Power iteration with two-sided bounds for hard-core bosons on a Möbius ladder of four rungs

The bonds ⟨ij⟩ are 1–2, 1–5, 1–8, 2–3, 2–6, 3–4, 3–7, 4–5, 4–8, 5–6, 6–7, 7–8. N bosons, at most one to a site, have H = Σ [V nᵢnⱼ − t(bᵢ†bⱼ + bⱼ†bᵢ)]. Enclose the lowest eigenvalue E₀ for
  (a) N = 4; t = 1; V = 1
  (b) N = 4; t = 1; V = 2
  (c) N = 4; t = 1; V = 1 on 1–5, 2–6, 3–7, 4–8 and −1 elsewhere

Bounds are rounded outwards (lower ones down, upper ones up). Percentages come from the rounded numbers as printed.

(a) No off-diagonal element is positive, so by Perron–Frobenius some ground state is nonnegative and has every symmetry. Up to the site permutations (1 2 3 4 5 6 7 8) and (1 3)(4 8)(5 7), the amplitudes (with their weights) are ψ₁ on 11110000 (8), ψ₂ on 11101000 (16), ψ₃ on 11100100 (8), ψ₄ on 11011000 (8), ψ₅ on 11010100 (16), ψ₆ on 11010010 (8), ψ₇ on 11001100 (4), ψ₈ on 10101010 (2). The weight w counts the configurations that share an amplitude. H is symmetric for the squared norm Σ wψ², and ⟨H⟩ = Σ wψ(Hψ)/Σ wψ². On the amplitudes, H acts as
  (Hψ)₁ = ψ₁ − 2ψ₂ − 2ψ₆
  (Hψ)₂ = −ψ₁ + 3ψ₂ − ψ₃ − ψ₄ − 2ψ₅ − ψ₆
  (Hψ)₃ = −2ψ₂ + 3ψ₃ − 2ψ₄ − 2ψ₅
  (Hψ)₄ = −2ψ₂ − 2ψ₃ + 3ψ₄ − 2ψ₅
  (Hψ)₅ = −2ψ₂ − ψ₃ − ψ₄ + 2ψ₅ − 2ψ₆ − ψ₇ − ψ₈
  (Hψ)₆ = −2ψ₁ − 2ψ₂ − 4ψ₅ − ψ₆
  (Hψ)₇ = −4ψ₅ + 4ψ₇
  (Hψ)₈ = −8ψ₅ + 2ψ₈

For any positive ψ, E₀ lies between the least and the greatest ratio Hψ/ψ (Collatz–Wielandt), taken entry by entry. A well-chosen constant minus H amplifies the ground state. Apply 4 − H repeatedly, removing common factors. Each row gives valid bounds, rounded outwards, with the first entry that sets each, and the best are kept:
ψ | Hψ | least ratio | greatest ratio
(1, 1, 1, 1, 1, 1, 1, 1) | (−3, −3, −3, −3, −6, −9, 0, −6) | −9.0000 (ψ₆) | 0.0000 (ψ₇)
(7, 7, 7, 7, 10, 13, 4, 10) | (−33, −33, −27, −27, −48, −81, −24, −60) | −6.2308 (ψ₆) | −3.8571 (ψ₃)
(61, 61, 55, 55, 88, 133, 40, 100) | (−327, −297, −243, −243, −462, −729, −192, −504) | −5.4813 (ψ₆) | −4.4181 (ψ₃)
The last ψ has ⟨H⟩ = (−159576 − 289872 − 106920 − 106920 − 650496 − 775656 − 30720 − 100800)/(29768 + 59536 + 24200 + 24200 + 123904 + 141512 + 6400 + 20000) = −3966/767 ≤ −5.1707.

Hence −5.4813 ≤ E₀ ≤ −5.1707, a gap of 5.0% of the trial energy's depth below the best unsymmetrized configuration (at 1). Numerically (uncertified) E₀ ≈ −5.1931, so the lower bound has 93% of the slack.

(b) Now
  (Hψ)₁ = 4ψ₁ − 2ψ₂ − 2ψ₆
  (Hψ)₂ = −ψ₁ + 6ψ₂ − ψ₃ − ψ₄ − 2ψ₅ − ψ₆
  (Hψ)₃ = −2ψ₂ + 6ψ₃ − 2ψ₄ − 2ψ₅
  (Hψ)₄ = −2ψ₂ − 2ψ₃ + 6ψ₄ − 2ψ₅
  (Hψ)₅ = −2ψ₂ − ψ₃ − ψ₄ + 4ψ₅ − 2ψ₆ − ψ₇ − ψ₈
  (Hψ)₆ = −2ψ₁ − 2ψ₂ − 4ψ₅
  (Hψ)₇ = −4ψ₅ + 8ψ₇
  (Hψ)₈ = −8ψ₅ + 4ψ₈

Apply 7 − H repeatedly:
ψ | Hψ | least ratio | greatest ratio
(1, 1, 1, 1, 1, 1, 1, 1) | (0, 0, 0, 0, −4, −8, 4, −4) | −8.0000 (ψ₆) | 4.0000 (ψ₇)
(7, 7, 7, 7, 11, 15, 3, 11) | (−16, −16, −8, −8, −28, −72, −20, −44) | −6.6667 (ψ₇) | −1.1428 (ψ₃)
(65, 65, 57, 57, 105, 177, 41, 121) | (−224, −176, −112, −112, −340, −680, −92, −356) | −3.8419 (ψ₆) | −1.9649 (ψ₃)
The last ψ has ⟨H⟩ = (−116480 − 183040 − 51072 − 51072 − 571200 − 962880 − 15088 − 86152)/(33800 + 67600 + 25992 + 25992 + 176400 + 250632 + 6724 + 29282) ≤ −3.3045.

Hence −3.8419 ≤ E₀ ≤ −3.3045, a gap of 10% of the trial energy's depth below the best unsymmetrized configuration (at 2). Numerically E₀ ≈ −3.3654, so the lower bound has 89% of the slack.

(c) Now
  (Hψ)₁ = −5ψ₁ − 2ψ₂ − 2ψ₆
  (Hψ)₂ = −ψ₁ − ψ₂ − ψ₃ − ψ₄ − 2ψ₅ − ψ₆
  (Hψ)₃ = −2ψ₂ − ψ₃ − 2ψ₄ − 2ψ₅
  (Hψ)₄ = −2ψ₂ − 2ψ₃ − ψ₄ − 2ψ₅
  (Hψ)₅ = −2ψ₂ − ψ₃ − ψ₄ − 2ψ₆ − ψ₇ − ψ₈
  (Hψ)₆ = −2ψ₁ − 2ψ₂ − 4ψ₅ − 3ψ₆
  (Hψ)₇ = −4ψ₅
  (Hψ)₈ = −8ψ₅ + 2ψ₈

Apply −H repeatedly:
ψ | Hψ | least ratio | greatest ratio
(1, 1, 1, 1, 1, 1, 1, 1) | (−9, −7, −7, −7, −8, −11, −4, −6) | −11.0000 (ψ₆) | −4.0000 (ψ₇)
(9, 7, 7, 7, 8, 11, 4, 6) | (−81, −57, −51, −51, −60, −97, −32, −52) | −9.0000 (ψ₁) | −7.2857 (ψ₃)
(81, 57, 51, 51, 60, 97, 32, 52) | (−713, −457, −387, −387, −494, −807, −240, −376) | −8.8025 (ψ₁) | −7.2307 (ψ₈)
(713, 457, 387, 387, 494, 807, 240, 376) | (−6093, −3739, −3063, −3063, −3918, −6737, −1976, −3200) | −8.5456 (ψ₁) | −7.9147 (ψ₃)
The last ψ has ⟨H⟩ = −159825440/19432560 ≤ −8.2246.

Hence −8.5456 ≤ E₀ ≤ −8.2246, a gap of 6.1% of the trial energy's depth below the best unsymmetrized configuration (at −3). Numerically E₀ ≈ −8.2396, so the lower bound has 95% of the slack.